Certifying the spin gap of a C₁₂H₁₀ hydrocarbon with one square and one hexagon in the Pariser–Parr–Pople model

The molecule is C₁₂H₁₀, with the SMILES C=C1C(=C)C2=CC(=C)C(=C)C=C12. Its 12 carbons, numbered in that order, have one π orbital each, and the 13 bonds are 1–2–3–4, 5–6–7–8, 9–10, 11–12, 2–12, 3–5, 5–12, 7–9 and 9–11. The Hamiltonian is H = −t Σ hᵢⱼ + U Σ nᵢ↑nᵢ↓ + Σ Vᵢⱼ(nᵢ − 1)(nⱼ − 1), where hᵢⱼ = Σσ (c†ᵢσ cⱼσ + h.c.) hops along a bond. Here t = 2.4 eV and U = 11.26 eV. The geometry is idealized as flat, with bonds of 1.4 Å, regular rings and radial bonds from the rings. The last sum has each pair of atoms once. At r Å apart, Vᵢⱼ is Ohno's form U/√(1 + (Ur/14.4)²) rounded to 0.01 eV, which at the shortest distances gives 7.59 eV at 1.40 Å, 6.11 eV at 1.98 Å and 5.25 eV at 2.425 Å.

For 12 π electrons in this finite lattice model, E(S) is the lowest energy with total spin S. Which spin lies lowest, and by how much?

Bounds are rounded outwards (lower ones down, upper ones up). Gaps and ratios come from the rounded numbers.

The Hückel levels are ±6.033, ±4.599, ±3.079, ±2.054, ±1.805 and ±0.603 eV, so 12 free electrons close a shell below a gap of 1.206 eV. Atom by atom, the frontier orbitals are (0.30, 0.08, −0.08, −0.30, 0.21, 0.33, −0.12, −0.49, 0.12, 0.49, −0.33, −0.21) at −0.603 eV and (0.30, −0.08, −0.08, 0.30, −0.21, 0.33, 0.12, −0.49, 0.12, −0.49, 0.33, −0.21) at 0.603 eV. Atoms 1, 3, 6, 8, 9 and 12 form one sublattice, against six in the other, so Ovchinnikov's rule suggests S = 0. The table has the first four of the seven possible spins.

S | multiplets | free electrons | E(S) ≤ (Lanczos vector)
0 | 226,512 | −36.35 | −25.953
1 | 382,239 | −35.14 | −25.039
2 | 196,625 | −31.53 | −22.533
3 | 44,044 | −27.42 | −19.539

The trial states suggest Δ = E(1) − E(0) ≈ 0.914 eV, but a positive lower bound on Δ needs a lower bound on E(1) above −25.953 eV. We minimize ⟨H⟩ over moments for which ⟨A†B⟩ is a positive semidefinite matrix, and verify the dual solution in interval arithmetic. The sector enters as ⟨A†Z⟩ = 0 for Z = Σnᵢ − 12 and the total Sᶻ − S and S⁺, which annihilate a multiplet's top state. Moments are averaged over particle–hole conjugation and the symmetry (1↔4, 2↔3, 5↔12, 6↔11, 7↔9, 8↔10). Rung 0 draws A and B from 1, cᵢσ, nᵢ, nᵢ↑nᵢ↓, cᵢ↑cᵢ↓ and the spins Sᵢ, and each later rung adds a family, all together with adjoints, spin-rotated images and i ↔ j.

rung | added | moments | seconds | E(0) ≥ | E(1) ≥ | Δ ≥ | Δ ≤
0 | – | 171 and 294 | 0.2 | −36.349 | −35.143 | −9.190 | 11.310
1 | nᵢ↓cᵢ↑ on the 12 atoms | 222 and 396 | 0.3 | −30.972 | −30.175 | −4.222 | 5.933
2 | c†ᵢσ cⱼσ′ and cᵢσ cⱼσ′ on the 13 bonds | 509 and 1049 | 2.1 | −28.134 | −27.243 | −1.290 | 3.095
3 | Sᶻᵢcⱼ↑ + S⁻ᵢcⱼ↓ on the 13 bonds | 702 and 1430 | 4.4 | −27.368 | −26.621 | −0.668 | 2.329
4 | nᵢcⱼ↑ on the 13 bonds | 1011 and 2052 | 11 | −26.930 | −26.136 | −0.183 | 1.891
5 | c†ⱼ↓cᵢ↑cᵢ↓ on the 13 bonds | 1436 and 2905 | 23 | −26.785 | −25.966 | −0.013 | 1.746

No rung proves Δ > 0: the last leaves 0.927 eV between the bounds on E(1), which is 1.0 times the expected gap. The differences of each rung's two lower bounds, 0.797, 0.891, 0.747, 0.794 and 0.819 eV from rung 1 on, are only estimates. At rung 4, a rotation-invariant mixture with only ⟨S²⟩ ≥ 2 has 1011 moments and gives E(1) ≥ −26.906 eV, a loss of 0.770 eV. Keeping Sᶻ = 1 but dropping the condition on S⁺ gives −26.137 eV, a loss of 0.001 eV.

Some uncertified moments at rung 5, beside the symmetry-averaged trial states', are:

moment | S = 0, optimum | S = 0, trial | S = 1, optimum | S = 1, trial
⟨Sᶻ₁⟩ | 0.000 | 0.000 | 0.099 | 0.054
⟨Sᶻ₂⟩ | 0.000 | 0.000 | −0.004 | −0.014
⟨Sᶻ₅⟩ | 0.000 | 0.000 | 0.033 | 0.033
⟨Sᶻ₆⟩ | 0.000 | 0.000 | 0.101 | 0.104
⟨Sᶻ₇⟩ | 0.000 | 0.000 | −0.007 | −0.016
⟨Sᶻ₈⟩ | 0.000 | 0.000 | 0.278 | 0.339
⟨h₁₂⟩ | 1.586 | 1.660 | 1.495 | 1.634
⟨h₂₃⟩ | 0.661 | 0.598 | 0.691 | 0.586
⟨h₂,₁₂⟩ | 0.700 | 0.615 | 0.748 | 0.646
⟨h₅₆⟩ | 1.355 | 1.449 | 1.161 | 1.132
⟨h₅,₁₂⟩ | 0.860 | 0.816 | 0.989 | 1.091
⟨h₆₇⟩ | 0.976 | 0.873 | 1.114 | 1.167
⟨h₇₈⟩ | 1.369 | 1.456 | 1.123 | 1.038
⟨h₇₉⟩ | 0.811 | 0.753 | 0.880 | 0.873
electrons per orbital at −1.805 | 1.885 | 1.888 | 1.809 | 1.830
electrons per orbital at −0.603 | 1.605 | 1.736 | 1.113 | 1.090
electrons per orbital at 0.603 | 0.395 | 0.264 | 0.887 | 0.910
electrons per orbital at 1.805 | 0.115 | 0.112 | 0.191 | 0.170

For the plain Hubbard model on the same graph, in units of t, the first rungs give these lower bounds on Δ.

model | E(0) ≤ | E(1) ≤ | difference | rung 1 | rung 2 | rung 3 | rung 4
Hubbard, U = 1t | −12.410 | −12.029 | 0.381 | 0.187 | 0.190 | 0.289 | 0.309
Hubbard, U = 2t | −10.187 | −9.875 | 0.312 | −0.233 | −0.217 | 0.077 | 0.108
Hubbard, U = 4t | −7.060 | −6.817 | 0.243 | −0.837 | −0.783 | −0.194 | −0.163